When does a Dirac level dive? Critical couplings of a uniform ball of charge

In the continuum in three dimensions (ħ = c = 1, unit mass), the radial Dirac equations are G′ + κG/r = (1 + E − V)F and F′ − κF/r = (1 − E + V)G. Here V = −ζf, with f = (3 − r²)/2 for r < 1 and 1/r beyond. For κ = −1, 1 and −2, bound the ζ at which the lowest level reaches the lower continuum, E = −1. Errors are relative to that ζ.

Bounds are rounded outwards (lower ones down, upper ones up). Errors come from the printed numbers.

At E = −1, eliminating F leaves the form ∫[(G′ + κG/r)²/(ζf) + (2 − ζf)G²] dr, which is positive until the level dives. Completing the square with any y(r) gives ζ ≥ inf L, where L = (2 + y′ − 2κy/r)/((1 + y²)f). Setting the form to zero for a trial G, with averages in G², gives ζ ≤ (1 + √(1 + PK))/P, with P = ⟨f⟩ and K = ⟨(G′/G + κ/r)²/f⟩. From a simple start, and with coefficients from convex optimization, each step adds the term that does best and can be rounded and proved in interval arithmetic, with near ties going to the shorter formula. A few of the others, picked by rank, are compared with it, using unrounded and uncertified optima. The tables give L at a few radii, the lower bound's error, and the time to round and prove it. Errors are measured from the middle of a validated node count's interval.

Take κ = −1.
1. With y = 0.5, L = (2 + 1/r)/(1.25f) ≥ 2.18, tightest at r ≈ 0.71.
2. Adding r/√(4 + r²) removes 75% of the error. That gain would be 98% as large with ln(1 + 0.5r) and 42% with r e^(−2r). The constant drops out. With y = 1.6r/√(4 + r²), y′ + 2y/r = 3.2(6 + r²)/(4 + r²)^(3/2) and L ≥ 2.58, tightest at r ≈ 0.82.
3. Adding r/(1 + r²) removes 70% of the error. That gain would be 99% as large with r/√(1 + r²) and under 1% with √r. With y = 2.09r/√(4 + r²) − 0.37r/(1 + r²), y′ + 2y/r = 4.18(6 + r²)/(4 + r²)^(3/2) − 0.37(3 + r²)/(1 + r²)² and L ≥ 2.674, tightest at r ≈ 0.82 and 2.5.
4. Adding r e^(−0.5r) removes 40% of the error. That gain would be 33% as large with a constant and 32% with r/(1 + r). With y = 0.9r/√(4 + r²) − 1.1r/(1 + r²) + 1.485r e^(−0.5r), y′ + 2y/r = 1.8(6 + r²)/(4 + r²)^(3/2) − 1.1(3 + r²)/(1 + r²)² + 0.7425(6 − r)e^(−0.5r) and L ≥ 2.69, tightest at r ≈ 0.39, 0.81 and 2.0.
A node count gives 2.7144 < ζ < 2.7145.
step | L(0.2) | L(0.42) | L(0.74) | L(1.2) | L(2) | error | time
1 | 3.78 | 2.48 | 2.19 | 2.72 | 4.00 | 20% | 10 ms
2 | 2.89 | 2.76 | 2.59 | 2.77 | 2.99 | 5.0% | 40 ms
3 | 2.699 | 2.717 | 2.680 | 2.786 | 2.704 | 1.5% | 70 ms
4 | 2.741 | 2.691 | 2.693 | 2.779 | 2.690 | 0.90% | 0.1 s
G = r e^(−1.7r) has P ≈ 1.10724 and K = ⟨1.7²/f⟩ ≈ 2.91023, so ζ ≤ 2.759 (1.6%). G = r^(3/2) e^(−2.5r) has P ≈ 1.15660 and K = ⟨(0.5/r − 2.5)²/f⟩ ≈ 3.16935, so ζ ≤ 2.733 (0.68%).

Take κ = 1.
1. With y = −0.5, L = (2 + 1/r)/(1.25f) ≥ 2.18, tightest at r ≈ 0.72.
2. Adding 1/√r removes 97% of the error. That gain would be 98% as large with r/(0.2 + r). With y = 1.864 − 2.018/√r, y′ − 2y/r = −3.728/r + 5.045/r^(3/2) and L ≥ 3.215, tightest at r ≈ 0.36, 0.89 and 1.8.
A node count gives 3.2485 < ζ < 3.2486.
step | L(0.2) | L(0.43) | L(0.76) | L(1.2) | L(2) | error | time
1 | 3.78 | 2.46 | 2.19 | 2.72 | 4.00 | 33% | 8 ms
2 | 3.353 | 3.225 | 3.231 | 3.276 | 3.224 | 1.0% | 80 ms
G = r² e^(−2.3r) has P ≈ 0.975715 and K = ⟨(3/r − 2.3)²/f⟩ ≈ 3.93775, so ζ ≤ 3.281 (1.0%). G = r^(5/2) e^(−2.8r) has P ≈ 0.979463 and K = ⟨(3.5/r − 2.8)²/f⟩ ≈ 3.88649, so ζ ≤ 3.260 (0.35%).

Take κ = −2.
1. With y = 0.7, L = (2 + 2.8/r)/(1.49f) ≥ 3.12, tightest at r ≈ 0.84.
2. Adding r/(0.25 + r²) removes 76% of the error. That gain would be 94% as large with r/√(4 + r²). With y = 2.08 − 1.54r/(0.25 + r²), y′ + 4y/r = 8.32/r − 6.16(5 + 12r²)/(1 + 4r²)² and L ≥ 3.54, tightest at r ≈ 0.51, 0.91 and 2.0.
3. Adding r e^(−10r) removes 77% of the error. That gain would be 79% as large with r/√(4 + r²). With y = 2.07 − 1.61r/(0.25 + r²) − 28.5r e^(−10r), y′ + 4y/r = 8.28/r − 6.44(5 + 12r²)/(1 + 4r²)² + 285(r − 0.5)e^(−10r) and L ≥ 3.64, tightest at r ≈ 0.22, 0.43, 0.88 and 2.1.
A node count gives 3.6705 < ζ < 3.6706.
step | L(0.3) | L(0.57) | L(0.87) | L(1.3) | L(2) | error | time
1 | 5.23 | 3.47 | 3.12 | 3.62 | 4.56 | 15% | 10 ms
2 | 4.29 | 3.57 | 3.55 | 3.60 | 3.55 | 3.6% | 90 ms
3 | 3.660 | 3.660 | 3.642 | 3.716 | 3.643 | 0.83% | 0.1 s
G = r² e^(−2.5r) has P ≈ 1.02785 and K = ⟨2.5²/f⟩ ≈ 6.68990, so ζ ≤ 3.704 (0.91%). G = r^(5/2) e^(−3.2r) has P ≈ 1.06497 and K = ⟨(0.5/r − 3.2)²/f⟩ ≈ 7.06786, so ζ ≤ 3.681 (0.28%).

The local and trial bounds alone prove that κ = −1 dives before κ = 1, and prove that κ = 1 dives before κ = −2.